Beyond T2 with three-electron density matrices: cyclopropenethione (C₃H₂S) with C2–C3 at 1.7 Å, (8e, 7o)

The model geometry is planar C2v, with these bond lengths in Å: C1–S 1.62; C1–C2, C1–C3 1.43; C2–C3 1.33; C2–H1, C3–H2 1.09. Angle: H1–C2–C1 151°. From there C2–C3 is set to 1.7 Å, with the other exactly given coordinates fixed. H is the Coulomb Hamiltonian of 8 electrons in the 7 natural orbitals of a ¹A₁ CASSCF/cc-pVDZ solution, with 14 inner orbitals (8 a₁, 1 b₁, 5 b₂) kept full. This finite model is defined by its integrals in double precision, and its lower bounds say nothing about the continuum.

Orbitals (C2v labels; main atomic weights):
1 (a₁): σ(C1–S); S 3p 47%, S 3s 29%
2 (b₁): π(C1–S); S 3p 61%, C1 2p 36%
3 (a₁): σ(C2–C3); C2/C3 2p 86%, C2/C3 2s 12%
4 (b₁): π(C2–C3); C2/C3 2p 77%, S 3p 15%
5 (a₂): π*(C2–C3); C2/C3 2p 100%
6 (b₂): σ*(C2–C3); C2/C3 2p 72%, C2/C3 2s 24%
7 (b₁): π*(C–S, C–C); C1 2p 51%, S 3p 24%

The determinant Φ with occupations |2222000⟩ lies at −512.1082 hartree. E is H's lowest singlet eigenvalue, in millihartree (mEh) from there, and −E will be called the correlation energy. How much of the gap that the two-electron conditions leave do the four three-electron conditions close, and which of them matter?

Energy bounds are rounded outwards (lower ones down, upper ones up). The gaps and percentages that follow come from the printed numbers, except the last sentence's shares, which are rounded to add up to 100%.

⟨H⟩ is linear in the one- and two-electron density matrices (the moments), so its minimum under conditions that every state obeys is a lower bound, here certified in interval arithmetic. The minimizing moments are called the optimum. With annihilators a, occupations n = a†a and their total N, ⟨B†B⟩ ≥ 0 for any linear combination B of monomials aa (D), a†a† (Q) or a†a (G). For aaa (T1) or a†aa (T2), the three-electron terms cancel in ⟨B†B + BB†⟩ ≥ 0. The moments are spin-invariant, and obey the sum rules ⟨X(N − 8)⟩ = ⟨XS_z⟩ = 0 for X = 1 or a†a.

Full CI (139 ¹A₁ functions) gives a state Ψ with the leading weights |2222000⟩ 0.886, |2220200⟩ 0.040, |2211110⟩ 0.025, |2202020⟩ 0.019, |2022002⟩ 0.015, |2200220⟩ 0.0029. Ψ proves E ≤ −102.7805 and is numerically exact, so a lower bound's gap to that is its own slack. With two-electron moments alone:
conditions | E ≥ | gap | gap over −E | seconds
DQG | −111.93 | 9.1495 | 8.9% | 0.07
DQG+T1 | −106.33 | 3.5495 | 3.5% | 0.1
DQG+T1+T2 | −103.764 | 0.9835 | 0.96% | 0.6

T1 and T2 each ask only that a sum of two squares be positive. With three-electron moments as further unknowns, each square can be held positive alone: ⟨B†B⟩ ≥ 0 for B of type aaa (D3) and a†a†a† (Q3), which add up to T1, and a†aa (E3) and a†a†a (F3), which add up to T2. The sum rules, now also with X = a†a†aa, tie the 56 electron triples to the 28 pairs. The unknowns grow from 203 to 2,011, and the new conditions are matrices of these sizes, by spatial symmetry.
operators | a₁ | a₂ | b₁ | b₂
D3, Q3, spin 1/2 | 30 | 26 | 30 | 26
D3, Q3, spin 3/2 | 9 | 10 | 6 | 10
E3, F3, spin 1/2 | 92 | 79 | 93 | 79
E3, F3, spin 3/2 | 39 | 36 | 36 | 36

Each line below adds some of them to DQG+T1+T2. An eigenvalue is the least value of a condition's mean square over B with coefficients of norm 1, and the last column has those below −10⁻⁵ of the conditions left out, at the optimum found. That optimum is uncertified. Its three-electron moments do not enter ⟨H⟩ and need not be unique, so one violated inequality can sometimes be mended at no cost, even where the whole condition cannot.
added | E ≥ | gap over −E | share of the DQG+T1+T2 gap closed | seconds | eigenvalues
D3 and Q3 | −103.762 | 0.95% | 0.2% | 9.5 | E3 −0.0058, F3 −0.0061
E3 | −102.8395 | 0.057% | 94% | 24 | D3 −0.00001, Q3 −0.00050, F3 −0.00060
F3 | −102.8601 | 0.077% | 92% | 28 | D3 −0.00020, Q3 −0.00002, E3 −0.00057
E3 and F3 | −102.7961 | 0.015% | 98% | 18 | –
all four | −102.7958 | 0.015% | 98% | 37 | –

With D3 and Q3, the optimum violates F3, for example on orbitals 1 [σ(C1–S)], 3 [σ(C2–C3)], 4 [π(C2–C3)] and 7 [π*(C–S, C–C)]. Take B₁ = a†₃↑a†₇↑a₇↓ and B₂ = a†₁↑a†₄↑a₇↓.
rounded mean of | Ψ | optimum
B₁†B₁ = (1−n₃↑)(1−n₇↑)n₇↓ = n₇↓ − n₃↑n₇↓ − n₇↑n₇↓ + n₃↑n₇↑n₇↓ | 0.00022 | 0.00023
B₂†B₂ = (1−n₁↑)(1−n₄↑)n₇↓ | 0.00013 | 0.00012
B₁†B₂ = n₇↓a†₁↑a†₄↑a₇↑a₃↑ | 0.00000 | 0.00048
In the last column the cross term's size exceeds the Cauchy–Schwarz limit √(0.00023×0.00012) = 0.00017. For B = B₁ − B₂, ⟨B†B⟩ = 0.00023 + 0.00012 − 2×0.00048 = −0.00061, against 0.00035 in Ψ. T2 lets this pass, because the optimum's ⟨BB†⟩ is about 0.92, which makes up for it. Imposing this 2×2 block alone gains next to nothing.

With E3, the optimum violates F3, for example on orbitals 1 [σ(C1–S)], 2 [π(C1–S)] and 3 [σ(C2–C3)]. Take B₁ = a†₁↑a†₃↑a₂↑ and B₂ = a†₁↑a†₂↓a₃↓.
rounded mean of | Ψ | optimum
B₁†B₁ = (1−n₁↑)n₂↑(1−n₃↑) = n₂↑ − n₁↑n₂↑ − n₂↑n₃↑ + n₁↑n₂↑n₃↑ | 0.00008 | 0.00006
B₂†B₂ = (1−n₁↑)(1−n₂↓)n₃↓ | 0.00000 | −0.00002
B₁†B₂ = (1−n₁↑)a†₂↑a†₂↓a₃↓a₃↑ | 0.00000 | 0.00023
The last column's −0.00002 for B₂ is already impossible, and the cross term makes it worse. For B = B₁ − B₂, ⟨B†B⟩ = 0.00006 − 0.00002 − 2×0.00023 = −0.00042, against 0.00008 in Ψ. T2 lets this pass, because the optimum's ⟨BB†⟩ is about 0.054, which makes up for it. Imposing this 2×2 block alone gives E ≥ −102.8391, closing 0.7% of the gap of that rung.

With F3, the optimum violates E3, for example on orbitals 4 [π(C2–C3)], 5 [π*(C2–C3)] and 7 [π*(C–S, C–C)]. Take B₁ = a†₅↓a₇↑a₄↑, B₂ = a†₄↓a₇↑a₅↑ and B₃ = a†₇↓a₇↑a₅↑.
rounded mean of | Ψ | optimum
B₁†B₁ = n₄↑(1−n₅↓)n₇↑ = n₄↑n₇↑ − n₄↑n₅↓n₇↑ | 0.018070 | 0.018082
B₂†B₂ = (1−n₄↓)n₅↑n₇↑ | 0.001028 | 0.001082
B₃†B₃ = n₅↑n₇↑(1−n₇↓) | 0.000368 | 0.000345
B₁†B₂ = −n₇↑a†₄↑a†₄↓a₅↓a₅↑ | 0.003984 | 0.004014
B₁†B₃ = −n₇↑a†₄↑a†₇↓a₅↓a₅↑ | 0.002437 | 0.002438
B₂†B₃ = −n₅↑n₇↑a†₇↓a₄↓ | 0.000593 | 0.000607
For B = B₁ + 4B₂ − 13B₃, the last column gives ⟨B†B⟩ = 0.018082 + 16×0.001082 + 169×0.000345 + 8×0.004014 − 26×0.002438 − 104×0.000607 = −0.000705, against 0.003548 in Ψ. T2 lets this pass, because the optimum's ⟨BB†⟩ is about 16, which makes up for it. Imposing this 3×3 block alone gains next to nothing.

The optima can be compared with Ψ. In this selection, n with no arrow counts both spins, and S is an orbital's spin.
rounded mean of | Ψ | all four | DQG+T1+T2 | DQG
n₁ | 1.996 | 1.996 | 1.995 | 1.995
n₂ | 1.963 | 1.963 | 1.962 | 1.946
n₃ | 1.927 | 1.927 | 1.923 | 1.917
n₄ | 1.877 | 1.876 | 1.875 | 1.855
n₅ | 0.119 | 0.119 | 0.120 | 0.145
n₆ | 0.073 | 0.073 | 0.077 | 0.083
n₇ | 0.047 | 0.047 | 0.048 | 0.059
a†₅↑a†₅↓a₄↓a₄↑ | −0.200 | −0.199 | −0.199 | −0.210
a†₆↑a†₆↓a₃↓a₃↑ | −0.144 | −0.144 | −0.148 | −0.156
a†₇↑a†₇↓a₂↓a₂↑ | −0.126 | −0.126 | −0.126 | −0.141
S₃·S₆ | −0.014 | −0.014 | −0.013 | −0.016
S₅·S₆ | −0.013 | −0.013 | −0.014 | −0.018

So −102.7958 ≤ E ≤ −102.7805. The three-electron conditions divide the gap by about 0.9835/0.0153 = 64, for 62 times the run time. What is left is the sum of the certificate's squares in Ψ. In the one found, before rounding, E3 holds 49%, F3 holds 48% and the others 3%.